Moment hierarchy for the mixed-spin (2, 1/2) Heisenberg model on a partly bond-decorated star lattice, J = (1, 1)

Spins 2 (A sites) and 1/2 (B sites) sit on the infinite star lattice with an extra site on each bond of one kind. Its 2D cell has twelve sites (A1 to A6, B1 to B6), and A6(0,1) is A6 shifted by (0,1) cells. Each cell's 15 bonds form two symmetry classes:
class 1, J₁ = 1: A1–B1, A1–B2, A2–B3, A2–B6, A3–B2, A3–B4, A4–B1, A4–B4, A5–B3, A5–B5, A6–B5, A6–B6 (making hexagons)
class 2, J₂ = 1: A1–A2, A3–A6(0,1), A4–A5(−1,1) (original bonds, making dimers)
H = Σ J Sᵢ·Sⱼ counts each bond once, with ħ = 1. Bound the ground-state energy per site, e.

Bounds and proved ranges are rounded outwards (lower ends down, upper ends up). Gaps and percentages come from the printed numbers.

Let c₁, c₂ be the means of ⟨S·S⟩ over each class. Then e = c₁ + 0.25 c₂. Squares give a first bound. Their four-spin terms cancel by S×S = iS, and an unbonded pair is given its extreme S·S.
Let S be A1's spin, and L₁ the sum over B1, B2 and L₂ the spin of A2. For U = −3.8 S − 1.7 L₁ − 2L₂ + iS×(0.8 L₁ + L₂) and V = 7.6 + S·(0.8 L₁ + L₂),
  0 ≤ U†·U + V² = 144.4 + 27.8 S·L₁ + 33S·L₂ + 6.73 L₁² + 16.4 L₁·L₂ + 10L₂².
On average S·L₁ = 2c₁, S·L₂ = c₂, L₁² ≤ 2, L₁·L₂ ≤ 2 and L₂² = 6, so 55.6 c₁ + 33c₂ ≥ −250.66.
Let S be B1's spin, and L₁ the sum over A1, A4. For U = −5S − 0.5 L₁ + iS×L₁ and V = 2.5 + S·L₁,
  0 ≤ U†·U + V² = 25 + 18S·L₁ + L₁².
On average S·L₁ = 2c₁ and L₁² ≤ 20, so 36c₁ ≥ −45.
Multiplying by 0.007576 and 0.01608 and adding gives e ≥ −2.62261 + R, with the remainder R = −0.00011 c₁ − 0.000008 c₂ (rounded away from zero). Since c₁ ≤ 1 and c₂ ≤ 4, R ≥ −0.00015. So e ≥ −2.6228.

Any state bounds e from above. These repeat a unit along the given cell vectors, perhaps with commuting or disjoint gates on top, so that interval arithmetic can evaluate them on the infinite lattice.
optimized unit | repeated by | e ≤
twelve unentangled spins | (1,0) (0,1) | −2 + 10⁻⁶
twelve spins with 15 commuting gates exp(−iθSᶻSᶻ), one a bond, in local axes | (1,0) (0,1) | −2.3327
three 8-site clusters | (1,0) (1,−2) | −2.3532
three 8-site clusters joined by three 3-site and four 2-site gates | (1,0) (1,−2) | −2.4363

The matrix ⟨P†Q⟩ over any list of operators is positive semidefinite in every state. A ground state averaged over symmetries keeps its energy, so entries can be equated under translations and 12 point operations, and many vanish or coincide by spin symmetries and time reversal. Optimizing over the remaining entries, or moments, is a semidefinite program, whose dual certificate is verified in interval arithmetic. Lists are centred on A1 and B1, with 1 included, and reach is the sum of an operator's sites' distances from the centre, in bonds. For example, with A1, B1, A2 as sites 0 to 2, the matrix's real part, summed over components, includes
P \ Q | S₀ | S₁ | S₂ | iS₀×S₁ | iS₀×S₂
S₀ | 6 | c₁ | c₂ | −c₁ | −c₂
S₁ | c₁ | 3/4 | ⟨S₁·S₂⟩ | c₁ | 0
S₂ | c₂ | ⟨S₁·S₂⟩ | 6 | 0 | c₂
iS₀×S₁ | −c₁ | c₁ | 0 | 3 − (1/2)c₁ | 6⟨S₁·S₂⟩ − Re⟨(S₀·S₁)(S₀·S₂)⟩
iS₀×S₂ | −c₂ | 0 | c₂ | 6⟨S₁·S₂⟩ − Re⟨(S₀·S₁)(S₀·S₂)⟩ | 36 − c₂ − ⟨(S₀·S₂)²⟩

rung | operators added (how many at each centre) | moments | e ≥ | relative gap to −2.4363 | uncertified c₁, c₂ | seconds
1 | Sᵢ to reach 1 (4+3) | 5 | −3.6214 | 49% | −2.12, −6.00 | <0.1
2 | Sᵢ to reach 8 (68+62) | 156 | −3.6214 | 49% | −2.12, −6.00 | <0.1
3 | Sᵢ·Sⱼ on bonds to reach 9 (29+27) | 234 | −2.8562 | 17% | −1.36, −6.00 | 0.1
4 | Sᵢ×Sⱼ on bonds to reach 11 (41+37) | 452 | −2.5073 | 2.9% | −1.17, −5.36 | 0.4
5 | rank-2 SᵢSⱼ on bonds to reach 9 (29+27) | 452 | −2.5073 | 2.9% | −1.17, −5.36 | 0.6
6 | products of spins two steps apart to reach 4 (45+42) | 892 | −2.4991 | 2.6% | −1.16, −5.35 | 1
7 | three-spin products to reach 3 (28+20) | 1344 | −2.4860 | 2.0% | −1.16, −5.32 | 3
8 | Sᵢ·Sⱼ on bonds to reach 15 (73+69); Sᵢ×Sⱼ on bonds to reach 15 (73+69); rank-2 SᵢSⱼ on bonds to reach 15 (73+69); products of spins two steps apart to reach 10 (162+147); three-spin products to reach 11 (120+88) | 4379 | −2.4812 | 1.8% | −1.15, −5.31 | 40
Rank 2 is the symmetric traceless part of the tensor product, and pairs two steps apart get all three products. Three-spin products live on connected triples, as Sᵢ(Sⱼ·Sₖ) and Sᵢ·(Sⱼ×Sₖ). The levels of a two-arm star require 2c₁ ≥ −2.5, but rungs 1, 2 and 3 have −4.24, −4.24 and −2.72. Rung 4 has −2.34.

Starting from rung 7's −2.4860, each group of operators is either dropped or extended by one shell, and the extensions' gains were used to choose rung 8:
operators | e ≥ if dropped | next reach (how many) | moments | e ≥ if extended
Sᵢ | −2.5060 | not run | – | –
Sᵢ·Sⱼ on bonds | −2.4883 | 11 (41+37) | 1412 | −2.4860
Sᵢ×Sⱼ on bonds | −2.5044 | 13 (57+49) | 1518 | −2.4850
rank-2 SᵢSⱼ on bonds | −2.4860 | 11 (41+37) | 1412 | −2.4860
products of spins two steps apart | −2.4914 | 6 (78+66) | 1583 | −2.4848
three-spin products | −2.4991 | 5 (32+28) | 1432 | −2.4857
Dropping Sᵢ costs most, 0.02 or 40% of that rung's gap. Of the extensions that were run, that of products of spins two steps apart gains most, 0.0012 or 2.4% of that rung's gap. Adding Sᵢ·Sⱼ on bonds gained 0.7652 at first, but only 0.0023 of that is lost by dropping them now.

Rung 8 raises the −2.6228 worked out above to −2.4812, with a separate certificate that isn't printed. So −2.4812 ≤ e ≤ −2.4363, which is 0.4363 to 0.4812 below the unentangled state's −2. Quantum Monte Carlo on 768 sites at temperature 1/20 gives an uncertified −2.4537 ± 0.0004, 61% of the way from the lower bound to the upper. Minimizing and maximizing a mean under rung 7 and e ≤ −2.4363 bounds it too.
symmetry-averaged mean | rung 8, uncertified | best trial state | proved range
c₁ | −1.153 | −1.131 | −1.216 to −1.038
c₂ | −5.313 | −5.221 | −5.590 to −4.882
S·S on A1–A3 (2 steps) | 2.706 | not run | 1.463 to 3.594
S·S on A1–B3 (2 steps) | 0.875 | not run | 0.725 to 0.959
S·S on A1–B4 (3 steps) | −0.704 | not run | −1.050 to −0.265 (valid, but the solve stopped short)
S·S on A1–A5 (3 steps) | −2.614 | not run | −3.667 to −1.282
S·S on A1–B5 (4 steps) | 0.675 | not run | not run

At other values of J₂, rung 7 and a state with commuting gates, its repeating unit and angles chosen afresh for each row, give these bounds, beside the rung's uncertified means:
J₂ | e ≥ | e ≤ | relative gap | c₁ | c₂ | S·S on A1–A3
0.25 | −1.5212 | −1.4696 | 3.5% | −1.22 | −4.82 | 3.56
0.5 | −1.8323 | −1.7461 | 4.9% | −1.20 | −5.10 | 3.21
0.75 | −2.1557 | −2.0357 | 5.9% | −1.17 | −5.24 | 2.93
1.25 | −2.8207 | −2.6345 | 7.1% | −1.14 | −5.38 | 2.57
1.5 | −3.1587 | −2.9395 | 7.5% | −1.12 | −5.43 | 2.43
2 | −3.8422 | −3.5563 | 8.0% | −1.09 | −5.50 | 2.21